Spin-3/2 Ising model on the body-centred tetragonal lattice, with J₁, J₂, h and D

The infinite body-centred tetragonal lattice consists of the integer points (x, y, z) with all three coordinates even or all odd, with metric R² = x² + y² + 3z². Each site has a doubled spin S = ±1 or ±3, and H = Σ J SᵢSⱼ + Σ D Sᵢ² − Σ h Sᵢ, counting each pair once, with couplings labelled by symmetry class.

class | R² | example | pairs per site
1 | 4 | (0,0,0) to (2,0,0) | 2
2 | 5 | (0,0,0) to (1,1,1) | 4

Bound the ground-state energy per site, E₀, for (J₁, J₂, h, D) = (−4, 1, 9, 1), (20, 12, 506, 17), (6, 3, 115, 10) and (4, 1, 50, 1).

With spatial averages M = ⟨S⟩, Q = ⟨S²⟩ and C = ⟨SᵢSⱼ⟩, the energy per site is E = 2J₁C₁ + 4J₂C₂ − hM + DQ. An inequality that holds in every state of a small cluster can be averaged over all the cluster's symmetry images. That makes it a linear constraint on these moments in any configuration, periodic or not. Below, a, b, c, … are the values on a cluster's sites, in order, and brackets give the classes of their pairs. Each step adds a constraint that the last optimum violates, and minimizes E again. The steps were picked from a wider search, with the final certificate known.

For (−4, 1, 9, 1), E = −9M + Q − 8C₁ + 4C₂. Term by term, E ≥ −134 at the moments (M, Q, C₁, C₂) = (3, 1, 9, −9).
On the site a (0,0,0), ⟨(a−2)²⟩ = 4 − 4M + Q ≥ 1, as the sum is odd, so L₁ = 3 − 4M + Q ≥ 0. It was −8 at the last optimum; now linear programming gives E ≥ −126 at (3, 9, 9, −9).
On (0,0,0), (1,1,1) [in class 2], (a+b−1)² ≥ 1 gives L₂ = −2M + Q + C₂ ≥ 0. It was −6; now E ≥ −102 at (3, 9, 9, −3).
On the sites of L₂, (a+b−3)² ≥ 1 gives L₃ = 4 − 6M + Q + C₂ ≥ 0. It was −8; now E ≥ −100 at (1, 9, 9, −7).
On the sites of L₂, −3a − 3b + ab ≥ −9 in all 4² states, so L₄ = 9 − 6M + C₂ ≥ 0. It was −4; now E ≥ −99 at (0, 9, 9, −9).
The certificate is E + 99 = (15/4)L₂ + (1/4)L₄ + (11/4)(9 − Q) + 8(9 − C₁), in which no term is negative. From above, a search of periodic cells suggests S = −3 where x ≡ 0 mod 2; otherwise S = +3 (2-site cell). Per cell SᵢSⱼ sums to 36 over 4 and −72 over 8 pairs, which matches the optimum, so E₀ = −99.
Relative to the ordering energy (a uniformly random configuration’s energy minus this one’s), 5 + 99 = 104, the gap went 34%, 26%, 2.9%, 0.96%, 0, and dropping one constraint reopens it to 3.8% (L₂) or 0.96% (L₄). For general couplings the multipliers are (24J₂ − h)/4 on L₂, (h − 8J₂)/4 on L₄, (24J₂ − h − 4D)/4 on (9 − Q) and −2J₁ on (9 − C₁). Varying h alone, the proof holds for 8 ≤ h ≤ 20.

For (20, 12, 506, 17), E = −506M + 17Q + 40C₁ + 48C₂. With L₁ to L₄, E ≥ −1293 at (3, 9, −9, 9).
On (0,0,0), (2,0,0) [in class 1], −3a − 3b + ab ≥ −9 in all 4² states, so L₅ = 9 − 6M + C₁ ≥ 0. It was −18; now E ≥ −685 at (1, 5, −3, −3).
On the tetrahedron a (0,0,0), b (2,0,0), c (1,−1,1), d (1,1,1) [ab, cd in class 1; ac, ad, bc, bd in 2], ⟨(a+b+c+d−7)²⟩ = 49 − 56M + 4Q + 4C₁ + 8C₂ ≥ 1, so L₆ = 12 − 14M + Q + C₁ + 2C₂ ≥ 0. It was −6; now E ≥ −1281/2 at (9/4, 6, 9/2, 9/2).
On the sites of L₆, ⟨(a+b+c+d−9)²⟩ = 81 − 72M + 4Q + 4C₁ + 8C₂ ≥ 1, so L₇ = 20 − 18M + Q + C₁ + 2C₂ ≥ 0. It was −1; now E ≥ −629 at (2, 7, 3, 3).
The certificate is E + 629 = 14L₄ + 23L₅ + (11/2)L₆ + (23/2)L₇. Take S = −1 where x + y + z ≡ 0 mod 4; otherwise S = +3 (4-site cell). Per cell SᵢSⱼ sums to 24 over 8 and 48 over 16 pairs, which matches the optimum, so E₀ = −629.
Relative to the ordering energy, 85 + 629 = 714, the gap went 93%, 7.8%, 1.6%, 0, and dropping one constraint reopens it to 2.0% (L₄), 30% (L₅), 4.6% (L₆) or 1.6% (L₇). The simpler choice of S = +3 where x − y ≡ 0 mod 4; otherwise S = +1 (2-site cell) has moments (2, 5, 3, 4), so the certificate's nonzero term is L₄ = 1, and it lies 14·1 = 14 above the lower bound.

For (6, 3, 115, 10), E = −115M + 10Q + 12C₁ + 12C₂. With L₁ to L₇, E ≥ −239/2 at (1/2, 1, −6, 0).
On the sites of L₅, (a+b−3)² ≥ 1 gives L₈ = 4 − 6M + Q + C₁ ≥ 0. It was −4; now E ≥ −106 at (0, 5, −9, −4).
On the sites of L₆, ⟨(a+b+c+d−5)²⟩ = 25 − 40M + 4Q + 4C₁ + 8C₂ ≥ 1, so L₉ = 6 − 10M + Q + C₁ + 2C₂ ≥ 0. It was −6; now E ≥ −197/2 at (3/2, 5, 0, 2).
The certificate is E + 197/2 = 2L₅ + (19/4)L₆ + 4L₈ + (5/4)L₉. Take S = −1 where x + y + z ≡ 0 mod 4; S = +1 for 1; otherwise S = +3 (4-site cell). Per cell SᵢSⱼ sums to 0 over 8 and 32 over 16 pairs, which matches the optimum, so E₀ = −197/2.
Relative to the ordering energy, 50 + 197/2 = 297/2, the gap went 14%, 5.1%, 0, and dropping one constraint reopens it to 5.4% (L₅), 3.2% (L₆), 5.4% (L₈) or 5.1% (L₉). For general couplings the multipliers are 2J₁ − D on L₅, (h − 12J₁ − 8J₂)/4 on L₆, D − 2J₂ on L₈ and (12J₁ + 16J₂ − h)/4 on L₉. Varying h alone, the proof holds for 96 ≤ h ≤ 120. Below 96 the structure is beaten by S = +3 where x − y ≡ 0 mod 4; otherwise S = −1 (2-site cell), with moments (1, 5, −3, 1). Above 120 it is beaten by S = +3 where x − y ≡ 0 mod 4; otherwise S = +1 (2-site cell), with moments (2, 5, 3, 4).

For (4, 1, 50, 1), E = −50M + Q + 8C₁ + 4C₂. With L₁ to L₉, E ≥ −75 at (0, 9, −9, −3).
On the sites of L₆, ⟨(a+b+c+d−3)²⟩ = 9 − 24M + 4Q + 4C₁ + 8C₂ ≥ 1, so L₁₀ = 2 − 6M + Q + C₁ + 2C₂ ≥ 0. It was −4; now E ≥ −69 at (1, 9, −3, −1).
On the tetrahedron a (0,0,0), b (2,0,0), c (1,−1,1), d (1,1,1), add these lines, whose means follow the arrows:
  −3(a + b + c + d) → −12M
  ab + cd → 2C₁
  ac + ad + bc + bd → 4C₂
Over 4⁴ states the least sum is −18, so L₁₁ = 9 − 6M + C₁ + 2C₂ ≥ 0. It was −2; now E ≥ −67 at (1, 7, −3, 0).
The certificate is E + 67 = 6L₅ + (1/2)L₉ + (1/2)L₁₀ + L₁₁. Take S = −3 where x + y + z ≡ 0 mod 4; S = +1 for 3; otherwise S = +3 (4-site cell). Per cell SᵢSⱼ sums to −24 over 8 and 0 over 16 pairs, which matches the optimum, so E₀ = −67.
Relative to the ordering energy, 5 + 67 = 72, the gap went 11%, 2.8%, 0, and dropping one constraint reopens it to 32% (L₅), 0.69% (L₉), 1.4% (L₁₀) or 2.8% (L₁₁). As C₂ = −(1/2)L₅ + (1/2)L₁₁, any configuration within ε of E₀ has −(1/12)ε ≤ C₂ ≤ (1/2)ε.

The searches whose results were kept took 0.3 s.